Young-diagram inequalities for an SU(3) strip with four sites, one square and one pentagon per cell

For each n ∈ ℤ, the sites aₙ, bₙ, cₙ and dₙ have three states (colours), P swaps two sites, and

H = Σₙ [P(aₙ, bₙ) + P(aₙ, dₙ) + P(cₙ, aₙ₊₁) + P(aₙ, aₙ₊₁) + P(bₙ, bₙ₊₁) + P(dₙ, cₙ₊₁)].

Bound the ground-state energy per cell, e, in exact rationals.

Bounds are rounded outwards (lower ones down, upper ones up), but values after ≈ are rounded to the nearest. The gap and percentages come from the printed bounds.

Averaged over n, let x = ⟨P(aₙ, bₙ)⟩, y = ⟨P(aₙ, dₙ) + P(cₙ, aₙ₊₁)⟩/2, z = ⟨P(aₙ, aₙ₊₁)⟩, u = ⟨P(bₙ, bₙ₊₁)⟩ and v = ⟨P(dₙ, cₙ₊₁)⟩, so that e = x + 2y + z + u + v. A block here is two groups of sites, with one coupling inside each and one between them. The sum P(A) of all swaps in a group equals Σ(column − row) over the boxes of its Young diagram, which has at most three rows and is written by row lengths. The swaps across are P(A; B) = P(A ∪ B) − P(A) − P(B), and α⊗β → γ gives the diagrams of A, B and A ∪ B. A block's lowest level, averaged over its images under the lattice's symmetries, is a linear inequality on the means, and a linear program combines these.

Single bonds give x ≥ −1, y ≥ −1, z ≥ −1, u ≥ −1 and v ≥ −1, so e ≥ −1 − 2 − 1 − 1 − 1 = −6. Such blocks of three gain nothing in x, y, z, u and v alone.

Blocks of four sites:
- P(c₁, b₂, d₂; a₂) is least for [21]⊗[1] → [211], at −2 − 0 = −2, so x + 2y ≥ −2 (the last optimum had −3).
- P(a₁, b₂; b₁, a₂) is least for [11]⊗[2] → [211], at −2 + 1 − 1 = −2, tied with [2]⊗[11] → [211] and [2]⊗[2] → [22], so 2x + z + u ≥ −2 (was −4).
- P(b₁, a₂, b₃; b₂) is least for [21]⊗[1] → [211], at −2 − 0 = −2, so x + 2u ≥ −2 (was −3).
- P(c₁, d₂, a₃; a₂) is least for [21]⊗[1] → [211], at −2 − 0 = −2, so 2y + z ≥ −2 (was −3).
Then e = (1/5)(x + 2y) + (1/5)(2x + z + u) + (2/5)(x + 2u) + (4/5)(2y + z) + v ≥ −2/5 − 2/5 − 4/5 − 8/5 − 1 = −21/5 = −4.2. An optimal point is x = −2/5, y = −4/5, z = −2/5, u = −4/5, v = −1.

Blocks of five sites:
- P(c₁, b₂, d₂, a₃; a₂) is least for [22]⊗[1] → [221], at −2 − 0 = −2, tied with [31]⊗[1] → [311], so x + 2y + z ≥ −2 (was −12/5).
Then e = (1/2)(x + 2y + z) + (1/2)(x + 2u) + (1/2)(2y + z) + v ≥ −1 − 1 − 1 − 1 = −4. An optimal point is x = 0, y = −1, z = 0, u = −1, v = −1. Such blocks of six gain nothing in x, y, z, u and v alone.

Bring in the uncoupled p = ⟨P(aₙ, cₙ₊₁) + P(dₙ, aₙ₊₂)⟩/2, which must cancel in the end:
- P(a₁, c₁, b₂, d₂, a₃; a₂) is least for [32]⊗[1] → [321], at 0 − 2 = −2, tied with [41]⊗[1] → [411], so x + 2y + 2z ≥ −2.
- 2P(d₁, a₃; c₂) − P(d₁, a₃) is least for [11]⊗[1] → [111], at 2(−3 + 1) − (−1) = −3, tied with [2]⊗[1] → [21], so 2y + 2v − p ≥ −3.
- P(a₁, a₃; d₁, c₂) is least for [11]⊗[2] → [211], at −2 + 1 − 1 = −2, tied with [2]⊗[11] → [211] and [2]⊗[2] → [22], so y + p ≥ −1.
Then e = (1/2)(x + 2y + 2z) + (1/2)(x + 2u) + (1/3)(2y + 2v − p) + (1/3)(y + p) + (1/3)v ≥ −1 − 1 − 1 − 1/3 − 1/3 = −11/3 ≈ −3.6667. An optimal point is x = 0, y = −2/3, z = −1/3, u = −1, v = −1, p = −1/3.

All two-group blocks of up to six among nine consecutive sites (ordered a₁, b₁, c₁, d₁, a₂, …), with 21 unknowns, give e ≥ −712/195 ≈ −3.6513 from 10 inequalities, a separate certificate that is not printed. The uncoupled p was picked with hindsight, by trying subsets of the means in this program's certificate.

From above, take products of antisymmetrized blocks. A swap is −1 inside one, and between blocks its mean is the chance of equal colours. Periods of 1, 2 and 3 cells were searched.
- Single sites, repeated every two cells: give colour 1 to a₁, c₁, b₂, colour 2 to b₁, d₁, a₂ and colour 3 to c₂, d₂. Then x = 0, y = 0, z = 0, u = 0 and v = 0, so e ≤ 0.
- Pairs, repeated every two cells: antisymmetrize c₁a₂ in colours {1, 2} and d₁c₂ in colours {1, 2}; give colour 1 to b₁ and colour 3 to a₁, b₂, d₂. Then x = 0, y = (−1 + 3×0)/4 = −1/4, z = 0, u = 0 and v = (−1 + 0)/2 = −1/2, so e ≤ −1.
- Up to three sites, repeated every three cells: antisymmetrize b₁b₂b₃ in a singlet, c₁a₂d₂ in a singlet, c₂a₃d₃ in a singlet and c₃a₄d₄ in a singlet. Then x = 1/3, y = −1, z = 1/3, u = (−2×1 + 1/3)/3 = −5/9 and v = 1/3, so e ≤ −14/9 ≈ −1.5556.

Numerically, weighted clusters of 9 sites certify e ≥ −3.483 (0.4 s for the best cluster tried), and a matrix-product state of bond dimension 32 certifies e ≤ −2.392 (4 s). The gap between the rational bounds −712/195 (from all two-group blocks) and −14/9 is 2.096, about 48% of the best upper bound's depth below the infinite-temperature energy of 2.

The matrix-product state has x = −0.310, y = −0.432, z = −0.078, u = −0.268, v = −0.872 and p = 0.021 (uncertified).